Bosons with three-body repulsion on the hyperkagome lattice at fixed chemical potential: moment bootstrap

Each site of the infinite hyperkagome lattice (corner-sharing triangles in three dimensions) holds any number of bosons, n = b†b. A site has 4 neighbours.
H = −Σ_⟨ij⟩ (b_i†b_j + h.c.) + 15 Σ n_i(n_i − 1) + 10 Σ n_i(n_i − 1)(n_i − 2) − Σ n_i.
Bound e, the lowest energy per site over all particle numbers.

Bounds and proved ranges are rounded outwards (lower ends down, upper ends up). Gaps come from the rounded bounds.

For a first lower bound, dropping (b_i − b_j)†(b_i − b_j) ≥ 0 from every bond leaves 15n(n − 1) + 10n(n − 1)(n − 2) − 5n on each site. For n = 0, 1, 2, … this convex function starts 0, −5, 20, 135, so e ≥ −5.

Trial states give the upper bounds −1.744 from a mean-field product with ⟨n⟩ = 0.65 and |⟨b⟩| = 0.57; −1.804 from a product of clusters of 3 sites.

The bootstrap works with the moments of a large periodic lattice's ground state, which stays a ground state when averaged over the space group, complex conjugation and the global phase. Let 1 be a neighbour of site 0, and average over the choices. Then
e = −⟨n⟩ + 15⟨b†²b²⟩ + 10⟨b†³b³⟩ − 4⟨b₀†b₁⟩.
Minimizing this under constraints that the ground state obeys gives a lower bound. For any operators O, the matrix ⟨O†O′⟩ is positive (positivity), and ⟨[H, O]⟩ = 0 (stationarity). As no O can lower the energy, the matrix G(O, O′) = ½⟨O†[H, O′] + O′†[H, O]⟩ is positive too (stability). For example,
G(b, b) = ⟨n⟩ − 30⟨b†²b²⟩ − 30⟨b†³b³⟩ + 4⟨b₀†b₁⟩
G(b†, b†) = −1 + 59⟨n⟩ + 120⟨b†²b²⟩ + 30⟨b†³b³⟩ − 4⟨b₀†b₁⟩
G(n, n) = 4⟨b₀†b₁⟩
G(b², b²) = −28⟨b†²b²⟩ − 120⟨b†³b³⟩ − 60⟨b†⁴b⁴⟩ + 8⟨b₀†²b₀b₁⟩
G(b†b², b†b²) = −29⟨b†²b²⟩ − 209⟨b†³b³⟩ − 180⟨b†⁴b⁴⟩ − 30⟨b†⁵b⁵⟩ + 8⟨b₀†²b₀b₁⟩ + 4⟨b₀†³b₀²b₁⟩
G(b†², b†²) = 56 + 832⟨n⟩ + 1468⟨b†²b²⟩ + 600⟨b†³b³⟩ + 60⟨b†⁴b⁴⟩ − 16⟨b₀†b₁⟩ − 8⟨b₀†²b₀b₁⟩
G(b, b†b²) = −29⟨b†²b²⟩ − 90⟨b†³b³⟩ − 30⟨b†⁴b⁴⟩ + 4⟨b₀†²b₀b₁⟩

The first rung is positivity for the operators 1, b₀², b₀³, and b, b† and n on site 0 and its 4 neighbours. Later rungs add stationarity and stability, which grow with the moments in use, and these groups of operators with their adjoints (not counting any that the first rung has):
hops (8 operators): b_i†b_j, n_j on bonds at site 0
far (48 operators): b within three steps
two-step (28 operators): b_i†b_k for two-step paths that contain site 0, other than the hops
cubics (42 operators): b_i, n_i b_i, n_i b_j, b_i†b_j² on the hops' bonds
pairs (17 operators): b_i², b_i b_j there
quartics (25 operators): b_i†²b_i², b_i†²b_i b_j, n_i n_j there
integers: ⟨O†(n₀ − m)(n₀ − m − 1)O′⟩ is positive, for m = 0…3 and O of degree 2 or less
Each dual certificate is checked in interval arithmetic. Its residual is controlled by a priori bounds ⟨b†ᵏbᵏ⟩ ≤ 1.2, 0.20, 0.069, 0.024, … for k = 1, 2, …, which follow from G(bᵏ, bᵏ) ≥ 0.

Each row keeps the earlier constraints. Where there was a choice, the first column shows the gap that each candidate would leave, and the best was taken. Gaps to −1.804 are relative to the size of the best trial state's hopping energy, which is 1.37.
gap if added | added | moments | largest matrix | e ≥ | gap | seconds (other candidates excluded)
– | first rung | 9 | 6 | −5.001 | 233% | 0.03
– | stationarity and stability | 18 | 6 | −5.001 | 233% | 0.03
hops 104%, far 233%, two-step 118%, cubics 22%, pairs 233%, quartics 233%, integers 232%* | cubics | 68 | 26 | −2.105 | 22% | 0.06
hops 22%, far 18%, two-step 22%, pairs 22%, quartics 22%, integers 22% | far | 260 | 50 | −2.057 | 18% | 0.4
hops 18%, two-step 18%, pairs 18%, quartics 18%, integers 18% | integers | 266 | 50 | −2.050 | 18% | 0.4
hops 18%, two-step 18%, pairs 18%, quartics 18% | pairs | 303 | 50 | −2.049 | 18% | 0.5
hops 18%, two-step 18%, quartics 17% | quartics | 332 | 50 | −2.041 | 17% | 0.6
hops 16%, two-step 17% | hops | 388 | 50 | −2.019 | 16% | 0.6
– | two-step | 619 | 67 | −1.990 | 14% | 1
The last rung has 35 stationarity equations. Its gap is 18% without quartics, 18% without stability, 17% without hops, 16% without two-step, 16% without cubics, 15% without far and still 14% without any one of integers, pairs or stationarity. An asterisk means that the solver stalled short of the optimum, and the entry is the best that was certified with those constraints or some of them.

Some optimal moments of the first and last rungs follow. They are uncertified, and quantities at an optimum use their unrounded values. Extremizing a moment on the last rung, with the energy held below the best trial state's, proves a range for it. A dash marks a first-rung moment that isn't in e.
moment | first rung | last rung | proved range
⟨n⟩ | 1.00 | 0.68 | 0.48 to 0.86
⟨b†²b²⟩ | 0.000 | 0.017 | 0.006 to 0.026
⟨b₀†b₁⟩ | 1.000 | 0.389 | 0.307 to 0.397
⟨n₀n₁⟩ | – | 0.42 | 0.18 to 0.70
⟨b†³b³⟩ | 0.00000 | 0.00011 | −0.00001 to 0.00078
The density is strictly between 0 and 1, which excludes a Mott insulator of integer filling. In all, −1.990 ≤ e ≤ −1.804. Fitted to the last rung's moments, the operator A ≈ b₀ + 0.0074n₀b₀ − 0.41 Σ_j b_j + 0.38n₀ Σ_j b_j − 0.53 Σ_j n_j b_j has ⟨A†A⟩ = 0.00026 before rounding, against 0.68 for its first term alone, so its square is a nearly tight constraint.

With stationarity, stability, cubics, far and integers added, at other chemical potentials:
coefficient of Σ n | e ≥ | trial state's e | ⟨n⟩
−17/2 | −8.839 | −8.758 | 0.972 to 1.014
−16 | −16.37 | −16.25 | 0.991 to 1.057